Raising a lower bound a few operators at a time: 6 electrons in 5 orbitals of thioacetaldehyde with its C1–C2 bond stretched to 2.40 Å

Thioacetaldehyde (C₂H₄S, SMILES CC=S, with its heavy atoms numbered from the left), with its C1–C2 bond stretched from 1.48 to 2.40 Å. Its heavy atoms lie in the xy plane. Bond lengths in Å: C2–S 1.61. We keep 6 electrons in 5 localized RHF/def2-SVP orbitals, and freeze the other 26. Filled in the mean field: 1 = σ(C1–C2), 2 = πz(C2–S), 3 = p(S). Empty: 4 = πz*(C2–S), 5 = σ*(C1–C2).

Let a_p and b_p remove an up and a down electron from orbital p, and E_pq = a_p†a_q + b_p†b_q. Then H = Σ h_pq E_pq + ½ Σ (pq|rs) (E_pq E_rs − δ_qr E_ps) is defined by these rounded integrals, with h_pq = h_qp and (pq|rs) = (qp|rs) = (rs|pq). Any others are set to zero. That can drop small repulsion integrals, apart from their mean field, which we add to h. With that and the rounding, this H is only a model of the active space. Energies are in millihartree.
h11 = −1913, h22 = −2084, h33 = −1977, h44 = −1897, h55 = −1593, h13 = 134, h15 = 281, h24 = −43, h35 = 28
(11|11) = 475, (11|22) = 280, (11|33) = 228, (11|44) = 345, (11|55) = 451, (22|22) = 410, (22|33) = 367, (22|44) = 402, (22|55) = 271, (33|33) = 451, (33|44) = 332, (33|55) = 233, (44|44) = 462, (44|55) = 329, (55|55) = 476
(12|12) = 9, (13|13) = 10, (14|14) = 22, (15|15) = 150, (23|23) = 17, (24|24) = 117, (25|25) = 6, (34|34) = 10, (35|35) = 27, (45|45) = 15
(11|13) = −2, (11|15) = −38, (11|24) = 89, (11|35) = 49, (22|13) = −25, (22|15) = −78, (22|24) = −7, (22|35) = −21, (33|13) = −19, (33|15) = −44, (33|24) = −63, (33|35) = −53, (44|13) = −28, (44|15) = −116, (44|24) = 65, (44|35) = −2, (55|13) = 6, (55|15) = 8, (55|24) = 76, (55|35) = 53
(12|14) = 13, (12|23) = −3, (12|25) = −6, (12|45) = −11, (13|15) = 33, (13|24) = −8, (13|35) = 4, (14|23) = −2, (14|25) = −9, (14|34) = −2, (14|45) = −17, (15|24) = −45, (15|35) = 14, (23|25) = −2, (23|34) = −11, (23|45) = 5, (24|35) = 35, (25|34) = 4, (25|45) = 8

E₀ is the lowest energy of this finite-basis H for 6 electrons with total spin 0. ⟨H⟩ is linear in the moments γ_pq = ⟨E_pq⟩ and Γ(pq|rs) = ⟨E_pq E_rs⟩ − δ_qr γ_ps, the spin-free one- and two-electron reduced density matrices (RDMs). As H is real, we can take the state to be real, with γ_pq = γ_qp and Γ(pq|rs) = Γ(rs|pq) = Γ(qp|sr). Minimizing ⟨H⟩ over all values of the moments that meet a chosen set of necessary conditions is a semidefinite program, and gives a lower bound (the variational 2-RDM method, or bootstrap).

Our operators are the excitations E_pq, the triplet excitations M_pq = √6 b_p†a_q, the singlet pairs S_pq = b_q a_p + b_p a_q, the triplet pairs T_pq = √6 a_q a_p, the hole pairs S† and T†, and c_p = √2 a_p and c†. The square roots only clear fractions. Averaging a state over all directions of its spin leaves γ and Γ unchanged, so we always do so, for trial states too. Then γ and Γ determine the averages of our operators' products. Normal ordering gives
⟨E_pq†E_rs⟩ = δ_pr γ_qs + Γ(qp|rs)
⟨M_pq†M_rs⟩ = 3δ_pr γ_qs − Γ(qp|rs) − 2Γ(qs|rp)
⟨S_pq†S_rs⟩ = Γ(pr|qs) + Γ(ps|qr)
⟨T_pq†T_rs⟩ = Γ(pr|qs) − Γ(ps|qr)
For holes, add 2δ_pq w_rs + 2δ_rs w_pq − δ_ps w_rq − δ_rq w_ps to each Γ(pq|rs), where w = δ − γ.

The N-representability conditions that we impose are:
- Sum rules, two for the number of electrons and one for the total spin: Σ γ_pp = 6, Σ_r Γ(pq|rr) = 5γ_pq and Σ_r Γ(pr|rq) = −γ_pq.
- Box bounds: 0 ≤ γ_pp ≤ 2, 0 ≤ Γ(pp|qq) ≤ 4, and any other γ is within ±1 and Γ within ±2.
- ⟨A†A⟩ ≥ 0 for each single operator A above.
- The square O†O has ⟨O†O⟩ ≥ 0 for every real combination O of the operators in a chosen basis, so that their moment matrix ⟨A†B⟩ is positive semidefinite. It has a block for each type of operator, and the constant 1 counts as type E. Complete blocks give the P (S, T), Q (S†, T†) and G (E, M) conditions.

This H is small enough to diagonalize, so we do that first. To make a trial state, we take the main kets of the exact lowest state, and optimize and round their amplitudes. This trial state, which we don't normalize, gives an upper bound. In its kets, pq creates the singlet pair a_p†b_q† + a_q†b_p†, and pp creates a_p†b_p†.
ψ = 100|11 22 33⟩ − 24|22 33 55⟩ − 21|11 33 44⟩ + 6|13 22 55⟩ + 6|33 44 55⟩ + 5|11 24 33⟩ − 4|11 24 35⟩ − 4|12 33 45⟩ − 3|11 22 55⟩ + 3|15 22 33⟩ + 2|11 35 44⟩ − 2|15 33 44⟩ − 2|22 33 44⟩ − 2|24 33 55⟩ + |11 24 55⟩ − |13 24 55⟩ + |15 24 33⟩
Its energy is U ≈ −7259.393, and its correlation energy, counted from its first ket, is 75. The orbitals hold 1.87, 1.89, 1.99, 0.11 and 0.14 electrons. By the gap we mean U minus the lower bound, and by a gain or loss a rise or fall of the lower bound. We also solve with complete blocks beforehand, and use that bound and E₀ to judge our progress and decide when to stop.

We start with the operators that come nearest to annihilating ψ, those whose ⟨A†A⟩ in ψ is under 0.1 times its average over all states with this number and spin:
Block E: E14, E25, E31, E32, E34, E35, E44
Block M: M11, M14, M22, M25, M31, M32, M33, M34, M35, M44, M55
Block S: S15, S24, S45
Block S†: S12†, S13†, S15†, S23†, S24†, S33†, S34†, S35†
Block T: T15, T24, T45
Block T†: all but T14†, T25† and T45†
Block c: c4
Block c†: c3†
The bound is then −10540.

At each step we look for single operators or small groups that would rule out the current minimizer, and shortlist them, mainly by cheap estimates that use ψ. We try each candidate by solving again, and keep the one that raises the bound most per operator. Those that we show or work through are picked afterwards: the winner, and a sample that favours large gains and violations. Choices are made before rounding, and ties or very near ties are broken arbitrarily. Gains, losses and computed bounds follow from the rounded gaps, so a very small gain or loss shows as zero. Moments, matrix entries, weights and other diagnostics are each rounded from unrounded values, so they can disagree in the last digits, or show as zero when small. Numbers are computed in floating point unless they are called proved. Proved bounds are rounded outwards, and the windows between them come from the printed numbers, as do percentages. By the minimizer we mean the optimal moments, taken near their analytic centre if they aren't unique.

The dual solution is a certificate: it writes ⟨H⟩ as the bound plus nonnegative terms, such as weighted squares. A term's slack is its value in ψ, so the slacks add up to the gap and show where the bound, or ψ, falls short. In a tight certificate, an operator's square can therefore have a large weight only if the operator nearly annihilates ψ. A certificate's split into squares isn't unique, so squares that we quote in different places can come from different splits. In tables, O combines the new operators, and perhaps some already in the basis, so that its square has a negative average at the minimizer.

Step 1. The gap is 3281. We try 50 candidates, and show 7.
Slack in each block or other part of the certificate, leaving out any that rounds to zero: box bounds 3216, single operators 53, E 3, M 2, S† 5, T† 2.
Terms with most slack, taking at most one from each block: 144(2 − Γ(22|24)) has 274; 132(2 + Γ(15|55)) has 261; 150(2 + Γ(15|15)) has 233.
The off-diagonal moments that lower the minimizer's energy most, relative to ψ, are Γ(15|44) = 2 (0.01 in ψ; coefficient −232 in ⟨H⟩, counting every term with this moment), Γ(11|24) = −2 (0.13 in ψ; coefficient 178 in ⟨H⟩) and Γ(24|55) = −2 (0.01 in ψ; coefficient 152 in ⟨H⟩).
add | O | ⟨O†O⟩ | in ψ | gain
M13 | M13 − M31 | −12 | 0.5 | 115
M15 | M11 − M15 | −12 | 0.5 | 676
M15, M24, M51 | M22 + M24 + 0.6 M15 + 0.4 M51 | −38 | 1.6 | 1439
S11, S55 | S15 + S55 + 0.7 S11 | −17 | 0.9 | 777
S14 | S14 − S45 | −8.0 | 0.09 | 239
S11† | S11† + S15† | −8.0 | 0.30 | 425
S45† | S12† − 0.8 S45† | −5.1 | 0.90 | 102
We keep M15, which moves an electron from σ*(C1–C2) to σ(C1–C2) and flips its spin. The new certificate has M15 in the square of M15 − 0.32 M35 − 0.29 M55 − 0.16 M31 + …, with weight 69, and its cross terms with M15 supply all of the coefficient 66 of Γ(13|15) in ⟨H⟩.

Step 2. The gap is 2605. We try 51 candidates, and show 9.
The minimizer has Γ(22|24) = 2 (0.10 in ψ; coefficient −14 in ⟨H⟩), γ24 = −1 (0.07 in ψ; coefficient −86 in ⟨H⟩), γ22 = 1.73, γ44 = 1.00, Γ(22|22) = 1.47, Γ(22|44) = 1.71 and Γ(24|42) = −0.98. For O = S22† − S24†,
⟨O†O⟩ = [4 − 4γ22 + 2Γ(22|22)] + [2 − γ22 − γ44 + Γ(22|44) + Γ(24|42)] − 2[2Γ(22|24) − 2γ24] = 0.02 + 0.00 − 12.00 = −11.98, against 0.1 in ψ.
Adding S22† would constrain Γ(22|24), Γ(23|23), γ24, Γ(12|52) and Γ(12|32), whose box-bound terms have slack 274 + 34 + 28 + 24 + 12 = 372. It gains 411.
Other candidates:
add | O | ⟨O†O⟩ | in ψ | gain
E15 | E15 − 0.9 E44 | −2.3 | 0.26 | 122
M12 | M25 + 0.8 M12 | −8.1 | 0.26 | 44
M24 | M22 + M24 | −17 | 0.2 | 470
M42 | M42 + 0.8 M15 − 0.8 M35 | −16 | 5.4 | 344
S11 | S11 + S24 | −6.4 | 3.8 | 43
S11, S55 | S55 + 0.9 S11 + 0.9 S24 | −20 | 1.7 | 376
S12 | S12 − 0.9 S45 | −4.9 | 1.5 | 49
T14 | T14 + 0.9 T45 | −1.6 | 0.29 | 26
We keep M24, which moves an electron from πz*(C2–S) to πz(C2–S) and flips its spin.

Step 3. The gap is 2135. We try 52 candidates, and show 10.
Terms with most slack: 150(2 + Γ(15|15)) has 233; the square of S55† with weight 63 has 231.
(a) The minimizer has Γ(25|25) = −2 (0.00 in ψ; coefficient 6 in ⟨H⟩), Γ(22|55) = 1.95 (0.25 in ψ), γ22 = 1.30, γ55 = 1.14 and Γ(25|52) = −0.50. For O = M25 − M52,
⟨O†O⟩ = [3γ55 − 2Γ(22|55) − Γ(25|52)] + [3γ22 − 2Γ(22|55) − Γ(25|52)] + 6Γ(25|25) = 0.02 + 0.50 − 12.00 = −11.48, against 5.3 in ψ.
Adding M52 would constrain Γ(15|24), Γ(24|35), Γ(14|25), Γ(25|34) and Γ(25|25), whose box-bound terms have slack 170 + 130 + 35 + 17 + 12 = 364. It gains 195.
(b) The minimizer has Γ(15|42) = 2 (−0.03 in ψ; coefficient −90 in ⟨H⟩), Γ(15|24) = 2 (0.11 in ψ; coefficient −90 in ⟨H⟩), Γ(24|24) = −2 (−0.40 in ψ; coefficient 117 in ⟨H⟩), γ44 = 1.21, Γ(15|51) = −0.62 and Γ(24|42) = −0.54. For O = E15 − E24 − E42,
⟨O†O⟩ = [γ55 + Γ(15|51)] + [γ44 + Γ(24|42)] + [γ22 + Γ(24|42)] − 2Γ(15|42) − 2Γ(15|24) + 2Γ(24|24) = 0.52 + 0.67 + 0.76 − 4.00 − 4.00 − 4.00 = −10.05, against 1.2 in ψ.
Adding E15, E24 and E42 would constrain Γ(24|24), Γ(15|24), Γ(15|42), Γ(24|53) and 3 more, whose box-bound terms have slack 188 + 170 + 160 + 132 + 289 = 939. They gain 900, and separately they gain 134, 105 and 112.
(c) The minimizer has Γ(25|45) = −2 (0.00 in ψ; coefficient 16 in ⟨H⟩), Γ(44|55) = 1.73 and Γ(45|54) = −0.05. For O = M25 − M54,
⟨O†O⟩ = [3γ55 − 2Γ(22|55) − Γ(25|52)] + [3γ44 − 2Γ(44|55) − Γ(45|54)] + 6Γ(25|45) = 0.02 + 0.22 − 12.00 = −11.76, against 0.3 in ψ.
Adding M54 would constrain Γ(24|53), Γ(15|44) and Γ(25|45), whose box-bound terms have slack 132 + 127 + 32 = 291. It gains 269.
Gains from other candidates: M42 → 252; M51 → 293; M53 → 96; S11† and S55† → 560; S14† → 83; S55† → 156; T25† → 150.
We keep E15, E24 and E42.

Step 4. The gap is 1235. We try 50 candidates, and show 9.
Off the diagonal, the energy is lowered most by γ15 = −1.00 (0.05 in ψ; coefficient 562 in ⟨H⟩), Γ(11|24) = −2 (0.13 in ψ; coefficient 178 in ⟨H⟩) and Γ(15|44) = 1.05 (0.01 in ψ; coefficient −232 in ⟨H⟩).
The minimizer has Γ(12|14) = −2 (0.00 in ψ; coefficient 26 in ⟨H⟩), Γ(25|45) = −2 (0.00 in ψ; coefficient 16 in ⟨H⟩), Γ(15|15) = −2 (−0.45 in ψ; coefficient 150 in ⟨H⟩), Γ(11|11) = 0.19, Γ(22|44) = 0.37, Γ(24|42) = −0.19 and Γ(55|55) = 0.11. For O = S11 + S24 + S55,
⟨O†O⟩ = 2Γ(11|11) + [Γ(22|44) + Γ(24|42)] + 2Γ(55|55) + 4Γ(12|14) + 4Γ(15|15) + 4Γ(25|45) = 0.38 + 0.18 + 0.22 − 8.00 − 8.00 − 8.00 = −23.22, against 2.2 in ψ.
Adding S11 and S55 would constrain Γ(15|15), Γ(12|14) and Γ(25|45), whose box-bound terms have slack 233 + 52 + 32 = 317. They gain 389, and separately they gain 51 and 93.
Other candidates:
add | O | ⟨O†O⟩ | in ψ | gain
E51 | E35 + 0.9 E51 | −2.5 | 1.3 | 238
M13 | M31 − 0.9 M13 | −9.2 | 0.38 | 23
M41 | M34 + M41 | −11 | 5.4 | 81
M45 | M45 + 0.9 M14 | −10 | 0.4 | 102
M51 | M35 − 0.9 M51 | −7.7 | 4.0 | 255
S11, S44, S55 | S11 + S44 + S55 | −23 | 2.2 | 522
S11†, S44†, S55† | S11† + S44† + S55† | −24 | 5.8 | 729
S11†, S55† | S11† + S24† + S55† | −24 | 2.2 | 542
We keep S11† and S55†. The new certificate has S55† in the square of S55† + 0.55 S11† + 0.1 S13† + 0.1 S33† + …, with weight 69, and its cross terms with S55† supply all of the coefficient 150 of Γ(15|15) in ⟨H⟩.

Step 5. The gap is 693. We try 52 candidates, and show 10.
Terms with most slack: the square of S55† + 0.36 S11† − 0.18 S15† + 0.16 S13† + … with weight 65 has 197; the square of E42 + 0.89 E24 − 0.64 E15 + 0.5 E35 + … with weight 65 has 73; 34(2 − Γ(14|54)) has 68.
Off the diagonal, the energy is lowered most by γ15 = −0.85 (0.05 in ψ; coefficient 562 in ⟨H⟩), Γ(11|24) = −2 (0.13 in ψ; coefficient 178 in ⟨H⟩) and Γ(15|44) = 0.94 (0.01 in ψ; coefficient −232 in ⟨H⟩).
The minimizer has Γ(11|24) = −2 (0.13 in ψ; coefficient 178 in ⟨H⟩) and Γ(11|22) = 1.51 (3.56 in ψ). For A = S14† and B = S12†,
⟨A†A⟩ = 2 − γ11 − γ44 + Γ(11|44) + Γ(14|41) = 0.54
⟨A†B⟩ = −γ24 + Γ(11|24) + Γ(12|41) = −2.54, ⟨B†B⟩ = 2 − γ11 − γ22 + Γ(11|22) + Γ(12|21) = 1.36
So O = A + 0.9B has ⟨O†O⟩ = −2.9, against 0.11 in ψ.
Adding S14† would constrain Γ(11|24), whose box-bound term has slack 3. It gains 66.
Other candidates:
add | O | ⟨O†O⟩ | in ψ | gain
E11 | E11 + 0.9 E24 + 0.9 E42 | −5.3 | 5.2 | 86
E33 | E15 + 0.8 E33 − 0.8 E44 | −3.2 | 2.7 | 122
E41 | E41 + 0.8 E14 − 0.8 E34 | −5.8 | 1.7 | 65
M45 | M45 + 0.9 M14 | −10 | 0.4 | 100
M54 | M54 + 0.9 M14 | −2.9 | 0.25 | 16
S23 | S23 + 0.8 S45 | −0.56 | 1.8 | 2
S44 | S15 − 0.9 S44 | −6.3 | 0.17 | 59
S22† | S22† + S33† | −8.0 | 0.18 | 165
S44† | S44† + 0.7 S11† + 0.7 S55† | −11 | 4.7 | 187
We keep S44†, which puts a singlet pair into πz*(C2–S).

Step 6. The gap is 506. We try 52 candidates, and show 9.
Terms with most slack: the square of S55† + 0.41 S11† − 0.2 S15† + 0.16 S13† + … with weight 60 has 178; the square of E24 + 0.95 E42 − 0.76 E15 + 0.59 E35 + … with weight 61 has 57.
(a) The minimizer has Γ(12|52) = 2 (0.00 in ψ; coefficient −12 in ⟨H⟩), γ22 = 1.24, γ55 = 0.97, Γ(11|22) = 1.69, Γ(12|21) = −0.12, Γ(22|55) = 1.70 and Γ(25|52) = −0.49. For O = M12 + M25,
⟨O†O⟩ = [3γ22 − 2Γ(11|22) − Γ(12|21)] + [3γ55 − 2Γ(22|55) − Γ(25|52)] − 6Γ(12|52) = 0.46 + 0.00 − 12.00 = −11.54, against 0.4 in ψ.
Adding M12 gains 78.
(b) The minimizer has Γ(23|23) = −2 (0.00 in ψ; coefficient 17 in ⟨H⟩) and Γ(22|22) = 0.47 (1.88 in ψ). For A = S22† and B = S33†,
⟨A†A⟩ = 4 − 4γ22 + 2Γ(22|22) = 0
⟨A†B⟩ = 2Γ(23|23) = −4, ⟨B†B⟩ = 4 − 4γ33 + 2Γ(33|33) = 0.05
So O = A + B has ⟨O†O⟩ = −8.0, against 0.18 in ψ.
Adding S22† gains 160.
(c) The minimizer has Γ(11|24) = −2 (0.13 in ψ; coefficient 178 in ⟨H⟩) and Γ(11|22) = 1.69 (3.56 in ψ). For A = S14† and B = S12†,
⟨A†A⟩ = 2 − γ11 − γ44 + Γ(11|44) + Γ(14|41) = 0.60
⟨A†B⟩ = −γ24 + Γ(11|24) + Γ(12|41) = −1.99, ⟨B†B⟩ = 2 − γ11 − γ22 + Γ(11|22) + Γ(12|21) = 1.13
So O = A + 0.9B has ⟨O†O⟩ = −2.1, against 0.11 in ψ.
Adding S14† gains 54.
Gains from other candidates: E52 → 60; M21 → 16; M52 → 47; S55 → 73; S25† → 4; T23 and T25 → 21.
We keep S22†, which puts a singlet pair into πz(C2–S). To see why S22† and S44† go together, note that S22†|11 33 44⟩ = S44†|11 22 33⟩. These kets have amplitudes −21 and 100 in ψ, so they cancel in S22† + 0.21 S44†. Its square averages to 0.0057 in ψ, against 0.17 for S22† alone. The new certificate has S22† in the square of S22† − 0.66 S24† + 0.15 S44† + 0.06 S33† + …, with weight 70, and its cross terms with S22† supply 43 of the coefficient 117 of Γ(24|24) in ⟨H⟩.

Step 7. The gap is 346. We try 49 candidates, and show 8.
Slack by part: box bounds 97, single operators 16, E 38, M 19, S† 173, T† 3.
Terms with most slack: the square of S55† + 0.63 S11† − 0.21 S15† + 0.13 S13† + … with weight 50 has 133; 21(2 + Γ(11|24)) has 45; 18(2 − Γ(14|25)) has 35.
The minimizer has Γ(14|25) = 2 (0.06 in ψ; coefficient −18 in ⟨H⟩), Γ(22|44) = 1.60 (0.02 in ψ), γ11 = 1.10, γ44 = 0.97, Γ(11|55) = 0.47, Γ(15|24) = 0.24, Γ(15|51) = −0.24 and Γ(24|42) = −0.80. For O = M24 + 0.8 M51,
⟨O†O⟩ = [3γ44 − 2Γ(22|44) − Γ(24|42)] + 0.64[3γ11 − 2Γ(11|55) − Γ(15|51)] − 1.6[2Γ(14|25) + Γ(15|24)] = 0.51 + 1.66 − 6.78 = −4.61, against 3.5 in ψ.
Adding M51 gains 76.
Other candidates:
add | O | ⟨O†O⟩ | in ψ | gain
E55 | E24 − 0.8 E55 | −2.3 | 0.28 | 128
M42 | M35 − M42 − 0.8 M15 | −13 | 5.4 | 58
M53 | M24 − 0.9 M53 | −6.6 | 4.8 | 24
S14† | S12† + 0.8 S14† | −2.1 | 0.08 | 59
S45† | S23† + 0.8 S45† | −3.2 | 1.0 | 71
T13 | T15 + 0.8 T13 | −2.3 | 3.5 | 16
T35 | T15 + 0.8 T35 | −0.47 | 0.18 | 1
We keep E55, which counts the electrons in σ*(C1–C2). The new certificate has E55 in the square of E15 + 0.91 E55 − 0.55 E44 + 0.4 E31 + …, with weight 68.

Step 8. The gap is 217.5. We try 48 candidates, and show 9.
Slack by part: box bounds 56, single operators 7, E 52, M 10, S† 90, T† 3.
The minimizer has Γ(14|25) = 2 (0.06 in ψ; coefficient −18 in ⟨H⟩) and γ44 = 1.02 (0.11 in ψ). For A = T12† and B = T45†,
⟨A†A⟩ = 6 − 3γ11 − 3γ22 + Γ(11|22) − Γ(12|21) = 0.00
⟨A†B⟩ = Γ(14|25) − Γ(15|24) = 1.81, ⟨B†B⟩ = 6 − 3γ44 − 3γ55 + Γ(44|55) − Γ(45|54) = 1.02
So O = A − 0.8B has ⟨O†O⟩ = −2.2, against 3.5 in ψ.
Adding T45† gains 38.6.
Other candidates:
add | O | ⟨O†O⟩ | in ψ | gain
E11, E53 | E11 + 0.9 E35 + 0.9 E53 | −3.6 | 5.1 | 57.4
E33 | E33 − 0.8 E24 + 0.7 E35 | −2.3 | 3.7 | 51.3
M42 | M42 + 0.9 M15 − 0.8 M35 | −11 | 5.4 | 49.1
M51 | M24 + 0.8 M51 | −4.4 | 3.5 | 59.2
S12 | S12 − S45 | −2.1 | 1.5 | 17.1
S13 | S15 + 0.6 S13 | −0.48 | 0.68 | 7.5
S45† | S23† + 0.8 S45† | −2.9 | 1.0 | 63.6
T34 | T45 − 0.9 T34 | −1.7 | 0.23 | 14.4
We keep S45†, which puts a singlet pair into πz*(C2–S) and σ*(C1–C2). Note that S12†|12 33 45⟩ = −2 S45†|11 22 33⟩ and S12†|15 24 33⟩ = S45†|11 22 33⟩. In ψ, |12 33 45⟩, |15 24 33⟩ and |11 22 33⟩ have amplitudes −4, 1 and 100, so they cancel in S12† − 0.09 S45†. Its square averages to 0.0069 in ψ, against 0.022 for S12† alone. The new certificate has S45† in the square of S12† − 0.44 S23† + 0.39 S34† − 0.23 S45†, with weight 39, and its cross terms with S45† supply all of the coefficient −18 of Γ(14|25) in ⟨H⟩.

Step 9. The gap is 153.9. We try 42 candidates, and show 8.
The minimizer has Γ(22|33) = 1.88 (3.77 in ψ) and γ35 = −0.74 (−0.02 in ψ; coefficient 56 in ⟨H⟩). For A = S23† and B = S25†,
⟨A†A⟩ = 2 − γ22 − γ33 + Γ(22|33) + Γ(23|32) = 0.34
⟨A†B⟩ = −γ35 + Γ(22|35) + Γ(23|52) = 1.17, ⟨B†B⟩ = 2 − γ22 − γ55 + Γ(22|55) + Γ(25|52) = 0.35
So O = A − B has ⟨O†O⟩ = −1.7, against 0.07 in ψ.
Adding S25† gains 48.0.
Other candidates:
add | O | ⟨O†O⟩ | in ψ | gain
E33 | E33 + 0.9 E15 − 0.9 E24 | −2.7 | 4.1 | 51.3
E53 | E53 + 0.8 E15 + 0.8 E55 | −1.6 | 1.9 | 39.8
M23 | M23 + M25 | −5.9 | 0.28 | 38.5
M51 | M31 − 0.8 M51 | −2.1 | 3.5 | 22.0
M54 | M34 − 0.8 M54 + 0.7 M32 | −1.1 | 0.18 | 5.4
S35 | S15 + S35 | −0.27 | 0.10 | 1.5
T25† | T23† − T25† | −4.2 | 0.22 | 44.9
We keep E33, which counts the electrons in p(S).

Step 10. The gap is 102.6. We try 37 candidates, and show 8.
Slack by part: single operators 1, E 54, M 6, S† 39, T† 3.
Terms with most slack: the square of E15 + 0.65 E55 − 0.44 E44 − 0.42 E42 + … with weight 81 has 35; the square of S11† + 0.63 S55† + 0.19 S33† + 0.15 S44† + … with weight 55 has 31.
(a) The minimizer has Γ(15|33) = −0.47 (0.10 in ψ; coefficient −88 in ⟨H⟩) and Γ(33|33) = 1.30 (1.97 in ψ). For A = E15, B = E33, C = E22 and D = E51,
⟨A†A⟩ = γ55 + Γ(15|51) = 0.30
⟨A†B⟩ = Γ(15|33) = −0.47, ⟨B†B⟩ = γ33 + Γ(33|33) = 2.94
⟨A†C⟩ = Γ(15|22) = −0.06, ⟨B†C⟩ = Γ(22|33) = 3.20, ⟨C†C⟩ = γ22 + Γ(22|22) = 3.73
⟨A†D⟩ = Γ(15|15) = −0.62, ⟨B†D⟩ = Γ(15|33) = −0.47, ⟨C†D⟩ = Γ(15|22) = −0.06, ⟨D†D⟩ = γ11 + Γ(15|51) = 1.37
So O = A + 0.8B − 0.6C + 0.5D has ⟨O†O⟩ = −0.85, against 0.50 in ψ.
Adding E22 and E51 gains 44.0, and separately they gain 19.7 and 12.9.
(b) The minimizer has γ35 = −0.31 (−0.02 in ψ; coefficient 56 in ⟨H⟩) and Γ(22|33) = 3.20 (3.77 in ψ). For A = S23† and B = S25†,
⟨A†A⟩ = 2 − γ22 − γ33 + Γ(22|33) + Γ(23|32) = 0.10
⟨A†B⟩ = −γ35 + Γ(22|35) + Γ(23|52) = 0.33, ⟨B†B⟩ = 2 − γ22 − γ55 + Γ(22|55) + Γ(25|52) = 0.08
So O = A − B has ⟨O†O⟩ = −0.48, against 0.067 in ψ.
Adding S25† gains 14.5.
(c) The minimizer has γ35 = −0.31 (−0.02 in ψ; coefficient 56 in ⟨H⟩) and γ55 = 0.51 (0.14 in ψ). For A = T23† and B = T25†,
⟨A†A⟩ = 6 − 3γ22 − 3γ33 + Γ(22|33) − Γ(23|32) = 0.14
⟨A†B⟩ = −3γ35 + Γ(22|35) − Γ(23|52) = 0.89, ⟨B†B⟩ = 6 − 3γ22 − 3γ55 + Γ(22|55) − Γ(25|52) = 0.16
So O = A − B has ⟨O†O⟩ = −1.5, against 0.22 in ψ.
Adding T25† gains 16.0.
Gains from other candidates: E22 → 19.7; E45 → 0.9; M23 → 8.8; T14 → 0.3; T14 and T34 → 7.9.
We keep E22 and E51. Note that E22|11 22 33⟩ = E33|11 22 33⟩. So this ket of ψ is annihilated by E22 − E33. Its square averages to 0.19 in ψ, against 3.8 for E22 alone. The new certificate has E22 in the square of E35 + 0.85 E33 − 0.73 E22 + 0.37 E15 + 0.2 E51 + …, with weight 31, and its cross terms with E22 supply −26 of the coefficient −156 of Γ(15|22) in ⟨H⟩.

Step 11. The gap is 58.6. We try 35 candidates, and show 10.
Terms with most slack: the square of S11† − 0.67 S15† + 0.61 S55† + 0.41 S33† + … with weight 21 has 18; the square of E35 − 0.54 E15 + 0.46 E42 + 0.45 E24 + … with weight 68 has 12.
(a) The minimizer has Γ(45|45) = −1.39 (0.01 in ψ; coefficient 15 in ⟨H⟩), Γ(44|44) = 0.11 and Γ(55|55) = 0.09. For O = S44 + S55,
⟨O†O⟩ = 2Γ(44|44) + 2Γ(55|55) + 4Γ(45|45) = 0.22 + 0.18 − 5.56 = −5.16, against 0.46 in ψ.
Adding S44 and S55 gains 6.7, and separately they gain 0.3 and 0.0.
(b) The minimizer has γ44 = 0.28, γ55 = 0.29, Γ(44|55) = 0.36 and Γ(45|54) = −0.04. For O = M45 − M54,
⟨O†O⟩ = [3γ55 − 2Γ(44|55) − Γ(45|54)] + [3γ44 − 2Γ(44|55) − Γ(45|54)] + 6Γ(45|45) = 0.19 + 0.16 − 8.34 = −7.99, against 0.68 in ψ.
Adding M45 and M54 gains 7.4, and separately they gain 0.7 and 0.0.
(c) The minimizer has γ35 = −0.22 (−0.02 in ψ; coefficient 56 in ⟨H⟩) and Γ(24|35) = −0.62 (−0.14 in ψ; coefficient 70 in ⟨H⟩). For A = E35, B = E22, C = E42 and D = 1,
⟨A†A⟩ = γ55 + Γ(35|53) = 0.333
⟨A†B⟩ = Γ(22|35) = −0.195, ⟨B†B⟩ = γ22 + Γ(22|22) = 3.70
⟨A†C⟩ = Γ(24|35) = −0.62, ⟨B†C⟩ = Γ(22|24) = 0.13, ⟨C†C⟩ = γ22 + Γ(24|42) = 1.74
⟨A†D⟩ = γ35 = −0.224, ⟨B†D⟩ = γ22 = 1.868, ⟨C†D⟩ = γ24 = 0.095, ⟨D†D⟩ = 1
So O = A − 0.6B + 0.3C + 1.2D has ⟨O†O⟩ = −0.082, against 0.17 in ψ.
Adding the constant gains 18.4.
Gains from other candidates: E11 → 18.4; E43 → 3.9; E53 → 12.3; M13 → 0.8; M23 → 0.6; S22 and S44 → 0.7; T45† → 11.3.
We keep the constant.

Steps 12 to 15, showing only what we keep:
step | gap | add | O | ⟨O†O⟩ | in ψ | gain
12 | 40.2 | E53 | E24 + 0.2 E42 + 0.2 E53 | −0.070 | 0.056 | 10.3
13 | 29.93 | S44, S55 | S44 + S55 | −6.8 | 0.46 | 14.04
14 | 15.89 | S25† | S25† − 0.9 S34† | −0.11 | 0.061 | 1.74
15 | 14.15 | T14†, T25† | T14† − 0.9 T25† + 0.8 T23† | −0.42 | 0.33 | 3.71

With 21 operators added, the bound is −7269.83 and the gap is 10.44. We stop here to keep the program small.

Gains from completing one block: E → 2.24; M → 1.99; S → 2.60; S† → 0.66; T → 0.00; T† → 1.33.
Completing every block, which gives all of P, Q and G, would leave a gap of 4.16. Adding the T1 and T2 conditions as well, ⟨O†O + OO†⟩ ≥ 0 for every cubic O, would leave 0.582.

To see which of the first 14 choices still matter, we take each out of the final basis in turn:
operators | gain when added | loss if removed now
M15 | 676 | 0.24
M24 | 470 | 0.28
E15, E24, E42 | 900 | 367
S11†, S55† | 542 | 165.1
S44† | 187 | 83.1
S22† | 160 | 113.3
E55 | 128 | 7.01
S45† | 63.6 | 53.0
E33 | 51.3 | 13.31
E22, E51 | 44.0 | 42.9
1 | 18.4 | 18.57
E53 | 10.3 | 12.70
S44, S55 | 14.04 | 15.45
S25† | 1.74 | 1.70

Every eigenstate is also stationary, with ⟨[H, E_pq]⟩ = 0, which is linear in the same moments.
This is what the most violated of these conditions would have gained at step 3, where the gap was 2135 and our choice gained 900:
condition | value at the minimizer | gain
⟨[H, E13]⟩ = 0 | −6.1 | 0
⟨[H, E15]⟩ = 0 | −262 | 18
⟨[H, E24]⟩ = 0 | −505 | 15
⟨[H, E35]⟩ = 0 | 1518 | 222
Imposing them for all p and q gains 264 at that step, 0.57 with the final basis, and 0.00 with complete blocks.

A cheaper search takes the candidate with the highest score per operator at each step, without trying the others. Let −v be the lowest eigenvalue that the candidate's block would have at the minimizer, and s the average in ψ of that eigenvector's square. To offset the factors √6, we divide the violations in blocks M, T and T† by 3 before comparing them. From the same start, each score picks up to 14 operators, and stops sooner if it finds no candidate that fits. These are its picks, and the gap after each:
By the violation v: S22† → 2863; S11† → 2431; S44† → 2021; S55† → 1364; S45† → 1253; S14† → 968; S25† → 787; E12 → 732; E54 → 519; E52 → 327; E15 and E42 → 175.7; S55 → 141.9; E24 → 107.6.
By the relative violation v/(v + s): S22† → 2863; S14† → 2736; S25† → 2380; S14 → 2172; M15 → 1851; S25 → 1803; M54 → 1616; S11† → 1519; T14† → 1450; S44 → 1391; E54 → 1341; M45 → 1295; T25† → 1093; S55 → 1039.
By their product v²/(v + s): S22† → 2863; S11† → 2431; S55† → 1798; S44† → 1364; S14† → 1267; S45† → 968; S25† → 787; E12 → 732; E54 → 519; E52 → 327; E24 → 294.3; E15 → 198.4; S55 → 175.6; E42 → 107.6.
The search above left 58.6 after 14 operators.

The sum-of-squares certificate for the conditions that we chose, rounded to rational numbers and verified in exact arithmetic, proves E₀ ≥ −7269.84. These are some of its main squares:
weight | operator | slack
158 | E15 − 0.54 E44 − 0.39 E22 + 1.1 + … | 0.9
116 | E24 − 0.89 E33 − 0.71 E22 + 3.09 + … | 1.2
61 | S11† + 0.26 S55† − 0.12 S15† + 0.11 S24† + … | 0.9
50 | S12† + 0.2 S25† − 0.17 S45† + 0.05 S34† | 1.0
45 | S22† − 0.24 S24† + 0.21 S44† − 0.06 S15† + … | 0.2
39 | T34† − 0.5 T14† + 0.47 T25† + 0.18 T12† | 1.1
The sum E22 + E44 counts the electrons in πz(C2–S) and πz*(C2–S) together, and that number fluctuates much less than its parts: its variance is 0.0014 in ψ, against 0.18 for E44 alone.

With the trial state, we have proved −7269.84 ≤ E₀ ≤ −7259.39, a window of 10.45, or 14% of ψ's correlation energy. Our earlier diagonalization gave E₀ ≈ −7259.89, so the lower bound is off by 9.95 and the upper by 0.50.